Glauber dynamics of the Blume–Capel model on the two-leg ladder

Every site of the two-leg ladder (each site has 2 leg bonds and 1 rung bond) has a spin +, 0 or −. A configuration's weight has a factor 2 per leg bond that is ++ or −− (its inverse if +−), 6/5 per rung bond that is ++ or −− (its inverse if +−) and 1/2 per nonzero spin. At rate 1 each site is redrawn given the rest. Bound the generator's least nonzero decay rate Δ, for all large periodic systems whose length is a multiple of 6 cells.

All bounds and ranges are rounded outwards (lower limits down, upper ones up). The percentage width comes from the printed bounds.

Dobrushin's bound. A one-site difference between two coupled copies heals at rate 1. It spreads to a neighbour no faster than its influence, the total variation by which it changes that neighbour's law. So Δ ≥ 1 − Σ influence. Throughout, outside neighbours are treated as independent, even if shared or adjacent, which only adds cases. A site's law, as one neighbour (the partner) changes, with one row for each value of its odds, up to symmetry:
other neighbours | odds +:0:− without the partner | odds if the partner is +, 0, − | influence (decimals rounded up)
leg bond:
leg 0, rung 0 | 1:2:1 | 4:4:1, 1:2:1, 1:4:4 | 1/3
leg 0, rung + | 36:60:25 | 144:120:25, 36:60:25, 9:30:25 | 0.3577
leg +, rung − | 25:30:9 | 100:60:9, 25:30:9, 25:60:36 | 0.3852
leg +, rung 0 | 4:4:1 | 16:8:1, 4:4:1, 1:2:1 | 39/100
leg +, rung + | 144:120:25 | 576:240:25, 144:120:25, 36:60:25 | 0.3874
rung bond:
leg +− | 1:2:1 | 36:60:25, 1:2:1, 25:60:36 | 1/11
leg +0 | 4:4:1 | 144:120:25, 4:4:1, 25:30:9 | 0.1077
leg ++ | 16:8:1 | 576:240:25, 16:8:1, 100:60:9 | 0.0932
With the largest influences rounded up, 1 − (2·0.39 + 1·0.1077) gives Δ ≥ 0.1123.

Pairs. Minus the generator is a sum H of projectors hₓ = 1 − (conditional average over site x), which commute unless adjacent, so H² ≥ H + Σ{h,h′} over bonds. Also {h,h′} ≥ −c(h + h′), with c the two sites' maximal correlation given the rest. The largest distinct values:
bond | their odds without each other | joint weights | c²
leg | 36:60:25, 36:60:25 | [[1296,1080,225], [1080,1800,750], [225,750,625]] | 0.109
leg | 36:60:25, 1:2:1 | [[144,144,36], [120,240,120], [25,100,100]] | 0.110
leg | 36:60:25, 25:60:36 | [[3600,4320,1296], [3000,7200,4320], [625,3000,3600]] | 0.110
leg | 1:2:1, 1:2:1 | [[4,4,1], [4,8,4], [1,4,4]] | 1/9
rung | 4:4:1, 4:4:1 | [[144,120,25], [120,120,30], [25,30,9]] | 0.00641
rung | 4:4:1, 1:2:1 | [[144,240,100], [120,240,120], [25,60,36]] | 0.00735
rung | 4:4:1, 1:4:4 | [[144,480,400], [120,480,480], [25,120,144]] | 0.00667
rung | 1:2:1, 1:2:1 | [[36,60,25], [60,120,60], [25,60,36]] | 1/121
So c ≤ 1/3 on leg bonds and 1/11 on rung bonds. Then 1 − (2·1/3 + 1·1/11) gives Δ ≥ 8/33.

The coefficient of h may depend on the other sites, which h leaves alone. An exact check shows {h,h′} + ah + a′h′ ≥ 0 with these a, listed by the site's odds without its partner, for partner +, 0, −:
leg bond: 144:120:25 → 0.34, 0.29, 0.3; 4:4:1 → 0.34, 0.3, 0.32; 25:30:9 → 0.34, 0.31, 0.34; 36:60:25 → 0.37, 0.32, 0.34; 25:60:36 → 0.34, 0.32, 0.37; 9:30:25 → 0.34, 0.31, 0.34; 25:120:144 → 0.3, 0.29, 0.34; 1:2:1 → 0.35, 0.32, 0.35; 1:4:4 → 0.32, 0.3, 0.34
rung bond: 16:8:1 → 0.06, 0.06, 0.07; 4:4:1 → 0.08, 0.09, 0.09; 1:2:1 → 0.1, 0.1, 0.1; 1:4:4 → 0.09, 0.09, 0.08; 1:8:16 → 0.07, 0.06, 0.06
Over its bonds, a site's a add up, for example, to 0.3 + 0.35 + 0.09 = 0.74 amid leg +0, rung 0; 0.32 + 0.32 + 0.1 = 0.74 amid leg +−, rung 0; 0.31 + 0.34 + 0.09 = 0.74 amid leg +0, rung −; 2·0.32 + 0.1 = 0.74 amid leg 00, rung +; 0.34 + 0.31 + 0.09 = 0.74 amid leg 0−, rung +; 2·0.32 + 0.1 = 0.74 amid leg 00, rung 0; 0.35 + 0.3 + 0.09 = 0.74 amid leg 0−, rung 0; 2·0.34 + 0.07 = 0.75 amid leg −−, rung +. The largest possible sum is 0.75, so Δ ≥ 0.25.

Clusters. A semidefinite program shares the products in H² among the bonds and the connected sets of k sites, so that each set's Σb{h,h′} + Σah is ≥ 0 for every boundary. Then Δ ≥ 1 − Σa, summed over the sets that contain a site.
k | shapes | boundary cases | Δ ≥ (each a constant) | Δ ≥ (each a depends on the neighbours) | unknowns in the latter | seconds
2 | 2 | 60 | 0.242 | 0.275 | 42 | 0.09
3 | 2 | 330 | 0.264 | 0.287 | 161 | 5
Without the positive products of non-neighbours, k = 3 gives 0.285.

Upper bound. Δ ≤ ⟨H²⟩/⟨H⟩ for any test function. Take Σεₓuₓ, with u = 1, 0, −1 on +, 0, − and ε of one sign. With dₓ = hₓuₓ, the ratio is 1 + 2Σ_bonds Re(ε*ε′)⟨dd′⟩/Σ_sites |ε|²⟨d²⟩. Each average lies between its extremes over all boundary conditions of a surrounding patch:
patch | ⟨d²⟩ | ⟨dd′⟩ leg | ⟨dd′⟩ rung | Δ ≤
6 sites (0.03 s) | 0.412 to 0.446 | −0.138 to −0.125 | −0.0363 to −0.0313 | 0.370
10 sites (0.05 s) | 0.43 to 0.436 | −0.136 to −0.133 | −0.0348 to −0.034 | 0.312
12 sites (0.2 s) | 0.432 to 0.435 | −0.135 to −0.134 | −0.0346 to −0.0343 | 0.306
Per cell, the last is 1 + (−4·0.134 − 2·0.0343)/(2·0.435). So 0.287 ≤ Δ ≤ 0.306, a width of 6.2% of the upper bound.